Zero-point energy of ⁷Li²⁸Si from local energies

The ⁴Σ⁻ state of ⁷Li²⁸Si, not rotating and with electron spin ignored, is modelled in cm⁻¹ on the whole line by

H = −3.005 d²/dx² + V, V = 17160y² − 1000y³ + 700y⁴, y = 1 − e⁻ˣ < 1.

Here x = 1(r − 2.378) for a bond length r in Å, and the reduced mass 5.6093 u gives the kinetic coefficient K = 3.005. V was fitted to CCSD(T)/def2-TZVPP energies from 1.98 to 3.09 Å (rms error 2 cm⁻¹ about its unrounded minimum) and made to keep a single well outside that range; the rounded numbers define H.

Enclose the lowest eigenvalue E₀, and test the spectroscopic formulas for ⁷Li²⁸Si against it. All claims are about this model, not about experiment.

Bounds, including any figure marked "at least", are rounded outwards (lower ones down, upper ones up). Slacks and percentages come from the printed numbers.

Expanding, V = 17160(x² − 1.058x³ + 0.7115x⁴ + …). Perturbation theory then gives levels Y₀₀ + ωₑ(v + ½) − ωₑxₑ(v + ½)², with ωₑ = 2√(3.005·17160) = 454.162086, ωₑxₑ = 3.102937 and Dunham's constant Y₀₀ = 0.065625.

A Morse curve D(y − η)² has levels (2v + 1)√(KD)(1 − η) − K(v + ½)². With D = 16802.8 and η = 0, V minus that curve is about 357.2y² − 1000y³ + 700y⁴, which is at least 0 (lowest at y = 0.000). So

E₀ ≥ √(3.005·16802.8) − 3.005/4 ≥ 223.95.

For A = d/dx + W(y), H = K A†A + U with U = V − KW² + K(1 − y)dW/dy, so E₀ ≥ min U. A linear W repeats the Morse comparison. A term wy² in W would cancel the −1000y³ at w ≈ −2.20, and keeps U bounded below for |w| < √(700/3.005) = 15.3. Take

W = −0.5291 + 75.6y − 2.2y²,
U ≈ 226.3368 − 0.0002404y − 8.431y² − 0.4168y³ + 685.5y⁴.

U has minima 226.3111 at y = −0.078 and 226.3106 at y = 0.079, so E₀ ≥ 226.310. That removes 98% of the Morse bound's slack. It is still 0.060 under the best upper bound below, 226.3703771. In an uncertified grid solution the discarded K⟨A†A⟩ accounts for 4.6×10⁻⁵ cm⁻¹, and the rest is the mean of U above the bound.

From above, take φ = exp(−75.06x − 75.6e⁻ˣ). Integrating by parts, 151.2⟨yⁿ⁺¹⟩ = (1.08 − n)⟨yⁿ⟩ + n⟨yⁿ⁻¹⟩, so ⟨y⟩ = 0.007143, ⟨y²⟩ = 0.0066175359, ⟨y³⟩ = 5.422×10⁻⁵ and ⟨y⁴⟩ = 0.0001306. The kinetic energy is 3.005·75.06/2, and

E₀ ≤ ⟨H⟩ ≈ 112.77765 + 113.55692 − 0.05422 + 0.09143, at most 226.3718.

The local energy Hφ/φ ≈ 226.302 + 18.17y − 14.66y² − 1000y³ + 700y⁴ has variance σ² = 1.9918. Also V ≥ 16800y², which puts E₁ above 667.2. Temple's inequality, E₀ ≥ ⟨H⟩ − σ²/(E₁ − ⟨H⟩), then lowers ⟨H⟩ by 1.9918/(667.2 − 226.3718) ≈ 0.00452, to E₀ ≥ 226.3672.

Now multiply φ by a polynomial F(y). Any positive ψ gives Barta's bound E₀ ≥ min Hψ/ψ, which is the factorization with W = −ψ′/ψ; a linear program chooses F for it. Temple's bound uses the F of lowest energy (Ritz's). Each slack is the distance below 226.3703771, relative to the anharmonic shift |E₀ − ωₑ/2| = 0.711.

degree ≤ | Barta | slack | Temple | slack | Ritz (upper) | time
0 | −70.19 | 41700% | 226.3672 | 0.45% | 226.3718 | 300 ms
2 | none better | – | 226.3676 | 0.39% | 226.3717 | 300 ms
4 | none better | – | 226.3703768 | 4.2×10⁻⁵% | 226.3703771 | 500 ms
6 | none better | – | 226.3703770 | 1.4×10⁻⁵% | 226.3703771 | 900 ms
8 | none better | – | 226.3703770 | 1.4×10⁻⁵% | 226.3703771 | 2.2 s

As x → ∞ (y → 1) the local energy tends to V(1) − Kp² = 16860 − 3.005·75.06² = −70.180818 for every F that is positive at y = 1, because φ decays faster than the true state. No Barta bound of this form can pass that value.

No Barta bound in the table passes Temple's for φ alone. For ⁷Li²⁸Si the best enclosure is 226.3703770 ≤ E₀ ≤ 226.3703771 cm⁻¹. Hence ωₑ/2 = 227.081 is too high by at least 0.71, ωₑ/2 − ωₑxₑ/4 = 226.3053 is too low by at least 0.065 and ωₑ/2 − ωₑxₑ/4 + Y₀₀ = 226.370934 is too high by at least 0.00055.

Gaps and ratios use the printed bounds unless stated. Intermediate decimals and uncertified values are each rounded from full precision. The final lower bound is the table's at degree 6, and the worked certificates are lower rungs.